The Neumann gap of a polyomino of 16 squares

· · · A B ·
· · · · C D
· · · E F ·
G H I J K L
M N · O P ·

With ∂ψ/∂n = 0 on the boundary of these 16 unit squares, the continuum −∇² has λ₁ = 0. Bound λ₂. Refine the bounds with high-order elements.

Bounds are rounded outwards (lower ones down, upper ones up). Widths come from the printed bounds.

Let m be the mean of ψ on a square. Over adjacent pairs, Σ(m − m′)² ≤ ∫|∇ψ|², and the variance within the squares is at most ∫|∇ψ|²/π². Adding the variances between and within them gives 1/λ₂ ≤ 1/a + 1/π², where a is the gap of the squares' graph Laplacian.

Dropping FK, MN and OP leaves a tree. Join every pair of squares by its path. By Cauchy–Schwarz, 16/a is at most the largest total length of the paths through one link.

link | smaller side | sizes | each side's summed distances to it | total length
EJ | ABCDEF | 6, 10 | 13, 19 | 6×10 + 10×13 + 6×19 = 304
EF | ABCDF | 5, 11 | 8, 29 | 5×11 + 11×8 + 5×29 = 288
IJ | GHIMN | 5, 11 | 8, 25 | 5×11 + 11×8 + 5×25 = 268
CF | ABCD | 4, 12 | 4, 40 | 4×12 + 12×4 + 4×40 = 256
HI | GHMN | 4, 12 | 4, 36 | 4×12 + 12×4 + 4×36 = 240
JK | KLP | 3, 13 | 2, 33 | 3×13 + 13×2 + 3×33 = 164
BC | AB | 2, 14 | 1, 53 | 2×14 + 14×1 + 2×53 = 148
GH | GM | 2, 14 | 1, 49 | 2×14 + 14×1 + 2×49 = 140
AB | A | 1, 15 | 0, 67 | 15 + 67 = 82
GM | M | 1, 15 | 0, 63 | 15 + 63 = 78
CD | D | 1, 15 | 0, 55 | 15 + 55 = 70
HN | N | 1, 15 | 0, 51 | 15 + 51 = 66
KL | L | 1, 15 | 0, 47 | 15 + 47 = 62
KP | P | 1, 15 | 0, 47 | 15 + 47 = 62
JO | O | 1, 15 | 0, 37 | 15 + 37 = 52

So a ≥ 1/19 and λ₂ ≥ 0.0523. The full Laplacian has the diagonal (1, 2, 3, 1, 2, 3, 2, 3, 2, 4, 4, 1, 2, 2, 2, 2). With 0.1 taken off it, the pivots are 0.900, 0.789, 1.63, 0.287, 1.90, 0.455, 1.90, 2.37, 1.48, 2.09, −0.521, 2.82, 1.23, 0.043, 1.94, 0.335. Only K's is negative, so a > 0.1 and λ₂ ≥ 0.0989. From above, try a bilinear ψ with these corner values:

  ·   ·   · −21 −20 −20   ·
  ·   ·   · −21 −19 −17 −16
  ·   ·   ·  −4  −9 −13 −17
 24  22  14   2  −5  −6  −5
 24  22  17   3  −2  −4  −6
 24  23  22  −1  −1  −2   ·

Summed from A to P, ∫|∇ψ|² = (16 + 34 + 336 + 52 + 370 + 228 + 24 + 276 + 1042 + 244 + 52 + 12 + 16 + 124 + 76 + 28)/6 = 1465/3, ∫ψ² = (14770 + 13012 + 7728 + 8950 + 760 + 2562 + 19056 + 12792 + 3436 + 130 + 676 + 996 + 19468 + 15934 + 34 + 196)/36 = 30125/9 and ∫ψ = 3/4. Without its mean, ψ gives λ₂ ≤ 0.146. On triangles of diameter h, Crouzeix–Raviart elements with Liu's correction, and conforming linear ones, give these lower and upper bounds:

h | edges | lower | upper | width/upper | time
1 | 110 | 0.111 | 0.147 | 24% | 9 ms
1/2 | 412 | 0.120 | 0.135 | 11% | 20 ms
1/4 | 1592 | 0.1239 | 0.1295 | 4.3% | 40 ms
1/8 | 6256 | 0.1255 | 0.1278 | 1.8% | 0.2 s (also bounding λ₃ to λ₆)

The finest mesh also proves λ₃ ≥ ρ = 0.296. For a normalized trial state u of energy Λ < ρ and a field σ with div σ = −Λu and σ·n = 0 on the walls, let η² = ∫|σ − ∇u|². Lehmann–Goerisch gives 1/λ₂ ≤ 1/Λ + ρη²/(Λ²(ρ − Λ)).

degree | triangles | η² | lower | upper Λ | width/upper | time
2 | 64 | 0.00443 | 0.1222 | 0.1297 | 5.8% | 20 ms
3 | 280, graded | 5.65×10⁻⁵ | 0.126521 | 0.1266202 | 0.078% | 40 ms
4 | 496, graded | 1.6×10⁻⁶ | 0.1265778 | 0.1265806 | 0.0022% | 0.1 s